Ising model on the fcc lattice of corners and face centres: how to share the energy among clusters

The infinite fcc lattice of corners and face centres consists of the integer points (x, y, z) with no odd coordinate (type A) or two (type B), with metric R² = x² + y² + z². Each site has a spin σ = ±1, and H = Σ J σᵢσⱼ − Σ h σᵢ, counting each pair once, with couplings labelled by symmetry class.

class | R² | example | pairs per site
1 | 2 | (0,0,0) to (1,1,0), A–B | 3
1′ | 2 | (1,1,0) to (1,0,1), B–B | 3

Bound the ground-state energy per site, E₀, for (J₁, J₁′, h) = (3, 2, 4), (4, 3, 20) and (−1, 1, 3).

With spatial averages M = ⟨σ⟩ and C = ⟨σᵢσⱼ⟩, the energy per site is E = 3J₁C₁ + 3J₁′C₁′ − (1/4)hM_A − (3/4)hM_B. If a cluster's energy ε averages to E over its symmetry images, then E₀ ≥ min ε. Equal shares divide each coefficient by the number of such terms in the cluster. Optimized shares, from a linear program, move weight between terms that are congruent under the lattice's symmetries. Consistent marginals also allow differences of congruent products that are not in H, which average to zero too. Every bound is checked exactly on all states. The clusters need not be nested, and a site's letter also stands for its value.

sites | cluster | terms in M_A, M_B, C₁, C₁′ | states up to symmetry
6 | a (1,0,−1), b (1,−1,0), c (0,0,0), d (2,0,0), e (1,1,0), f (1,0,1) | 2, 4, 8, 4 | 18
7 | a (0,0,0), b (1,1,0), c (1,0,1), d (0,1,1), e (2,1,1), f (1,2,1), g (1,1,2) | 1, 6, 3, 12 | 40
10 | a (0,0,0), b (1,1,0), c (2,2,0), d (1,0,1), e (0,1,1), f (2,1,1), g (1,2,1), k (2,0,2), l (1,1,2), m (0,2,2) | 4, 6, 12, 12 | 90
13 | a (0,−1,−1), b (−1,0,−1), c (1,0,−1), d (0,1,−1), e (−1,−1,0), f (1,−1,0), g (0,0,0), k (−1,1,0), l (1,1,0), m (0,−1,1), o (−1,0,1), p (1,0,1), r (0,1,1) | 1, 12, 12, 24 | 288
14 | a (0,0,0), b (2,0,0), c (1,1,0), d (0,2,0), e (2,2,0), f (1,0,1), g (0,1,1), k (2,1,1), l (1,2,1), m (0,0,2), o (2,0,2), p (1,1,2), r (0,2,2), s (2,2,2) | 8, 6, 24, 12 | 554

The 7-site cluster can be checked by hand. The table below lists its states up to symmetry, with their sums of the terms in M_A, M_B, C₁, C₁′, and their energies.
For (3, 2, 4), equal shares for (M_A, M_B, C₁, C₁′) are (−1, −1/2, 3, 1/2), which gives ε₁ ≥ −10. Adding (1/2)(e + f + g) − (1/2)(b + c + d) − (1/2)(ef + eg + fg) − (1/2)(be + bf + ce + cg + df + dg) + (3/2)(bc + bd + cd), which averages to 0, gives ε₁′ ≥ −5.
For (4, 3, 20), equal shares are (−5, −5/2, 4, 3/4), which gives ε₂ ≥ −17. Adding (e + f + g) − (b + c + d) − (3/4)(ef + eg + fg) + (3/4)(bc + bd + cd), which averages to 0, gives ε₂′ ≥ −13.
For (−1, 1, 3), equal shares are (−3/4, −3/8, −1, 1/4), which gives ε₃ ≥ −9/2. Adding −(1/24)(e + f + g) + (1/24)(b + c + d) − (5/24)(ef + eg + fg) + (5/24)(bc + bd + cd), which averages to 0, gives ε₃′ ≥ −7/2.

abcdefg | sums of its terms | 2ε₁ | ε₁′ | 4ε₂ | ε₂′ | 8ε₃ | 6ε₃′
+++++++ | 1, 6, 3, 12 | 22 | 11 | 4 | 1 | −24 | −18
++++++− | 1, 4, 3, 4 | 16 | 11 | 0 | 1 | −34 | −20
+++++−− | 1, 2, 3, 0 | 14 | 11 | 8 | 1 | −36 | −21
++++−−− | 1, 0, 3, 0 | 16 | 11 | 28 | 1 | −30 | −21
+++−+++ | 1, 4, 1, 4 | 4 | −1 | −32 | −9 | −18 | −19
+++−++− | 1, 2, 1, 0 | 2 | −1 | −24 | −6 | −20 | −15
+++−+−− | 1, 0, 1, 0 | 4 | −1 | −4 | −3 | −14 | −10
+++−−++ | 1, 2, 1, −4 | −2 | −1 | −36 | −9 | −28 | −21
+++−−+− | 1, 0, 1, −4 | 0 | −1 | −16 | −6 | −22 | −16
+++−−−− | 1, −2, 1, 0 | 6 | −1 | 16 | −3 | −8 | −10
++−−+++ | 1, 2, −1, 0 | −10 | −5 | −56 | −13 | −4 | −9
++−−++− | 1, 0, −1, 0 | −8 | −5 | −36 | −7 | 2 | 1
++−−+−+ | 1, 0, −1, −4 | −12 | −5 | −48 | −10 | −6 | −5
++−−+−− | 1, −2, −1, 0 | −6 | −5 | −16 | −4 | 8 | 6
++−−−−+ | 1, −2, −1, −4 | −10 | −5 | −28 | −7 | 0 | 0
++−−−−− | 1, −4, −1, 4 | 0 | −5 | 16 | −1 | 22 | 12
+−−−+++ | 1, 0, −3, 0 | −20 | −1 | −68 | −11 | 18 | 12
+−−−++− | 1, −2, −3, 0 | −18 | −1 | −48 | −5 | 24 | 22
+−−−+−− | 1, −4, −3, 4 | −12 | −1 | −16 | 1 | 38 | 33
+−−−−−− | 1, −6, −3, 12 | −2 | −1 | 28 | 7 | 60 | 45
−++++++ | −1, 6, −3, 12 | −10 | −5 | −52 | −13 | 36 | 27
−+++++− | −1, 4, −3, 4 | −16 | −5 | −56 | −13 | 26 | 25
−++++−− | −1, 2, −3, 0 | −18 | −5 | −48 | −13 | 24 | 24
−+++−−− | −1, 0, −3, 0 | −16 | −5 | −28 | −13 | 30 | 24
−++−+++ | −1, 4, −1, 4 | −4 | −5 | −24 | −7 | 10 | 2
−++−++− | −1, 2, −1, 0 | −6 | −5 | −16 | −4 | 8 | 6
−++−+−− | −1, 0, −1, 0 | −4 | −5 | 4 | −1 | 14 | 11
−++−−++ | −1, 2, −1, −4 | −10 | −5 | −28 | −7 | 0 | 0
−++−−+− | −1, 0, −1, −4 | −8 | −5 | −8 | −4 | 6 | 5
−++−−−− | −1, −2, −1, 0 | −2 | −5 | 24 | −1 | 20 | 11
−+−−+++ | −1, 2, 1, 0 | 6 | 3 | 16 | 5 | −8 | −12
−+−−++− | −1, 0, 1, 0 | 8 | 3 | 36 | 11 | −2 | −2
−+−−+−+ | −1, 0, 1, −4 | 4 | 3 | 24 | 8 | −10 | −8
−+−−+−− | −1, −2, 1, 0 | 10 | 3 | 56 | 14 | 4 | 3
−+−−−−+ | −1, −2, 1, −4 | 6 | 3 | 44 | 11 | −4 | −3
−+−−−−− | −1, −4, 1, 4 | 16 | 3 | 88 | 17 | 18 | 9
−−−−+++ | −1, 0, 3, 0 | 20 | 19 | 68 | 23 | −18 | −15
−−−−++− | −1, −2, 3, 0 | 22 | 19 | 88 | 29 | −12 | −5
−−−−+−− | −1, −4, 3, 4 | 28 | 19 | 120 | 35 | 2 | 6
−−−−−−− | −1, −6, 3, 12 | 38 | 19 | 164 | 41 | 24 | 18

For (3, 2, 4), take σ = −1 only where y ≡ 0 mod 2 (4-site cell). Its moments (M_A, M_B, C₁, C₁′) are (−1, 1/3, −1/3, −1/3), so E₀ ≤ −5. The table gives a lowest state of each cluster under equal shares, and its lower bounds. Gaps, in brackets, are relative to the ordering energy (a uniformly random configuration’s energy minus this one’s), 5. Consistent marginals gain nothing over optimized shares on these clusters. An entry “same” repeats the bound to its left.

sites | lowest state | equal | optimized
6 | +−++−+ | −7 (40%) | same
7 | +−−−+++ | −10 (100%) | −5
10 | +++−−−−+++ | −5 | same
13 | ++++++−++++++ | −5 | same
14 | +++++−−−−+++++ | −5 | same

So E₀ = −5. On 7 sites equal shares pick +−−−+++, which, averaged over the cluster's symmetries, gives ⟨be⟩ = −1 but ⟨ef⟩ = 1, although these are congruent.

For (4, 3, 20), take σ = −1 on type A and σ = +1 on type B. Its moments are (−1, 1, −1, 1), so E₀ ≤ −13. Gaps, in brackets, are relative to the ordering energy, 13. Consistent marginals gain nothing over optimized shares on these clusters.

sites | lowest state | equal | optimized
6 | +−++−+ | −14 (7.7%) | same
7 | +−−−+++ | −17 (31%) | −13
10 | −+−++++−+− | −13 | same
13 | ++++++−++++++ | −13 | same
14 | −−+−−++++−−+−− | −13 | same

So E₀ = −13. On 7 sites equal shares pick +−−−+++, which gives ⟨b⟩ = −1 but ⟨e⟩ = 1.

For (−1, 1, 3), take σ = −1 only at (1,1,0), with periods (2,0,0), (0,2,0), (0,0,2) (4-site cell). Its moments are (1, 1/3, 1/3, −1/3), so E₀ ≤ −7/2. Gaps, in brackets, are relative to the ordering energy, 7/2. Consistent marginals gain nothing over optimized shares on these clusters.

sites | lowest state | equal | optimized
6 | +−++−+ | −15/4 (7.1%) | same
7 | +++++−− | −9/2 (29%) | −7/2
10 | ++++−−++++ | −7/2 | same
13 | ++++−−+−−++++ | −7/2 | same
14 | ++++++−−++++++ | −7/2 | same

So E₀ = −7/2. On 7 sites equal shares pick +++++−−, which gives ⟨bc⟩ = 1 but ⟨ef⟩ = −1/3.

The linear programs for the two largest clusters took 0.1 s on 13 sites and 0.2 s on 14 sites.